Making a bootstrap see the offset charge of a circuit of four Josephson junctions on three islands

Superconducting islands 1, 2 and 3 and the ground, 0, are joined by the junctions 1–0 (area 0.75), 1–2, 2–0 (two pairs at a time) and 3–0 (area 0.75). A junction of the default area, 1, has capacitance C and Josephson energy 0.25, in units of e²/2C. A further capacitance 0.5C joins 1–3. H = 4(n − g)ᵀc⁻¹(n − g) + V, where c is the capacitance matrix in units of C, nⱼ = −i ∂/∂φⱼ counts Cooper pairs, with no cut-off, the offset charges are g = (0.1, 0.5, 0.5), and
  V = −0.1875 cos φ₁ − 0.1875 cos φ₃ − 0.25 cos(φ₁ − φ₂) − 0.25 cos 2φ₂.
Bound the ground energy E₀.

Bounds, including those on the charging energy, ε and the shift, are rounded outwards (lower ones down, upper ones up). Gaps and percentages come from the printed numbers.

Here c = [2.25, −1, −0.5; −1, 2, 0; −0.5, 0, 1.25], so the charging energy at g = 0 is (80n₁² + 80n₁n₂ + 64n₁n₃ + 82n₂² + 32n₂n₃ + 112n₃²)/31. With the offsets it is (800n₁² + 800n₁n₂ + 640n₁n₃ + 820n₂² + 320n₂n₃ + 1120n₃² − 880n₁ − 1060n₂ − 1344n₃ + 645)/310. With uⱼ = exp(iφⱼ), n − g has the same commutators as n, so squares alone can't prove more than the ground energy at g = 0. But charges are integers, which makes each of these products P nonnegative:
  n₁(n₁ − 1), n₂(n₂ − 1), n₃(n₃ − 1), (n₁ + n₂)(n₁ + n₂ − 1), (n₁ + n₃)(n₁ + n₃ − 1), (n₂ + n₃ − 1)(n₂ + n₃ − 2), (n₁ − n₃)(n₁ − n₃ + 1), (n₁ − n₂)(n₁ − n₂ + 1), (n₂ − n₃)(n₂ − n₃ − 1), (n₁ + n₂ + n₃ − 1)(n₁ + n₂ + n₃ − 2)

Subtracting
  1.5n₂(n₂ − 1) + 2.8n₃(n₃ − 1) + 0.4(n₁ + n₂)(n₁ + n₂ − 1) + 0.2(n₁ + n₃)(n₁ + n₃ − 1)
leaves the charging energy (614n₁² + 552n₁n₂ + 516n₁n₃ + 231n₂² + 320n₂n₃ + 190n₃² − 694n₁ − 471n₂ − 414n₃ + 645)/310, which is at least 1.2161 for all real n. Its offset can only raise the energy, so E₀ ≥ 1.2161 + min ε, where ε is the local energy of any exp F under (614n₁² + 552n₁n₂ + 516n₁n₃ + 231n₂² + 320n₂n₃ + 190n₃²)/310 + V. Take
  F = 0.05 cos φ₁ + 0.18 cos φ₃ + 0.24 cos(φ₁ − φ₂) + 0.08 cos 2φ₂
  ∂₁F = −0.05 sin φ₁ − 0.24 sin(φ₁ − φ₂)
  ∂₂F = 0.24 sin(φ₁ − φ₂) − 0.16 sin 2φ₂
  ∂₃F = −0.18 sin φ₃
  ε = (−152407 − 274250 cos φ₁ − 40560 cos φ₂ − 239250 cos φ₃ + 7675 cos 2φ₁ + 17280 cos(φ₁ + φ₂) + 23220 cos(φ₁ + φ₃) − 23220 cos(φ₁ − φ₃) − 71800 cos(φ₁ − φ₂) − 35800 cos 2φ₂ + 30780 cos 2φ₃ + 40560 cos(2φ₁ − φ₂) + 22080 cos(φ₁ + 2φ₂) + 42336 cos(φ₁ − φ₂ + φ₃) − 42336 cos(φ₁ − φ₂ − φ₃) − 22080 cos(φ₁ − 2φ₂) + 46080 cos(2φ₂ + φ₃) − 46080 cos(2φ₂ − φ₃) + 84384 cos(2φ₁ − 2φ₂) − 17280 cos(φ₁ − 3φ₂) + 29568 cos 4φ₂)/3100000
A sum of squares proves ε ≥ −0.24, so E₀ ≥ 0.9761. On the charge states (0, 0, 0), (0, 0, 1), (0, 1, 0), (0, 1, 1), (1, 0, 0), (1, 1, 0),
  H = [129/62, −0.09375, 0, 0, −0.09375, 0; −0.09375, 421/310, 0, 0, 0, 0; 0, 0, 81/62, −0.09375, −0.125, −0.09375; 0, 0, −0.09375, 501/310, 0, 0; −0.09375, 0, −0.125, 0, 113/62, 0; 0, 0, −0.09375, 0, 0, 225/62],
and the vector (0.03, 0.02, 1, 0.26, 0.22, 0.04) gives E₀ ≤ 1.251.

Level L imposes ⟨O†O⟩ ≥ 0 on products of up to L of V's exponentials, or up to L − 1 and one charge, and ⟨O†PO⟩ ≥ 0 on products of up to L − 1. The duals are checked exactly. The gap is the distance to the best upper bound, relative to the shift E₀(g) − E₀(0) ≈ 1.26.

L | free moments | lower bound without P | with P | gap | seconds
1 | 41 | −0.07 | 1.04 | 0.16 | 0.07
2 | 437 | −0.0265 | 1.2293 | 0.0060 | 22

A trial state with all |nⱼ| ≤ 9 gives E₀ ≤ 1.2369. At g = 0, the last bound without P and a similar trial state put E₀(0) in [−0.0265, −0.0264], so the shift lies in [1.2557, 1.2634]. At level 2 the heaviest term with P is about 2.2 O†PO, with P = n₃(n₃ − 1) and O ≈ 1 − 0.1u₂² + 0.1u₂⁻², rounded to tenths and without any smaller terms.

kept at level 2 (selected cases) | lower bound | part of the full gain
no P | −0.027 | 0%
only ⟨P⟩ ≥ 0 | 1.172 | 95.5%
only single islands' P | 1.168 | 95.1%
only P = n₁(n₁ − 1) | −0.010 | 1.4%
only P = n₂(n₂ − 1) | 0.426 | 36.1%
only P = n₃(n₃ − 1) | 0.736 | 60.7%
only P = (n₁ + n₂)(n₁ + n₂ − 1) | 0.254 | 22.4%
only P = (n₁ + n₃)(n₁ + n₃ − 1) | 0.222 | 19.8%
only P = (n₂ + n₃ − 1)(n₂ + n₃ − 2) | −0.027 | 0%
only P = (n₁ + n₂ + n₃ − 1)(n₁ + n₂ + n₃ − 2) | −0.011 | 1.3%
everything | 1.229 | 100%

The last optimum without P has ⟨n⟩ = g, and its least ⟨P⟩ is ⟨n₃(n₃ − 1)⟩ = −0.25, which no integer charge allows.

As the first offset varies:

g₁ | E₀, from level 2 and a trial state
0 | [1.234, 1.248]
0.2 | [1.2388, 1.2467]
0.3 | [1.2339, 1.2433]
0.4 | [1.209, 1.221]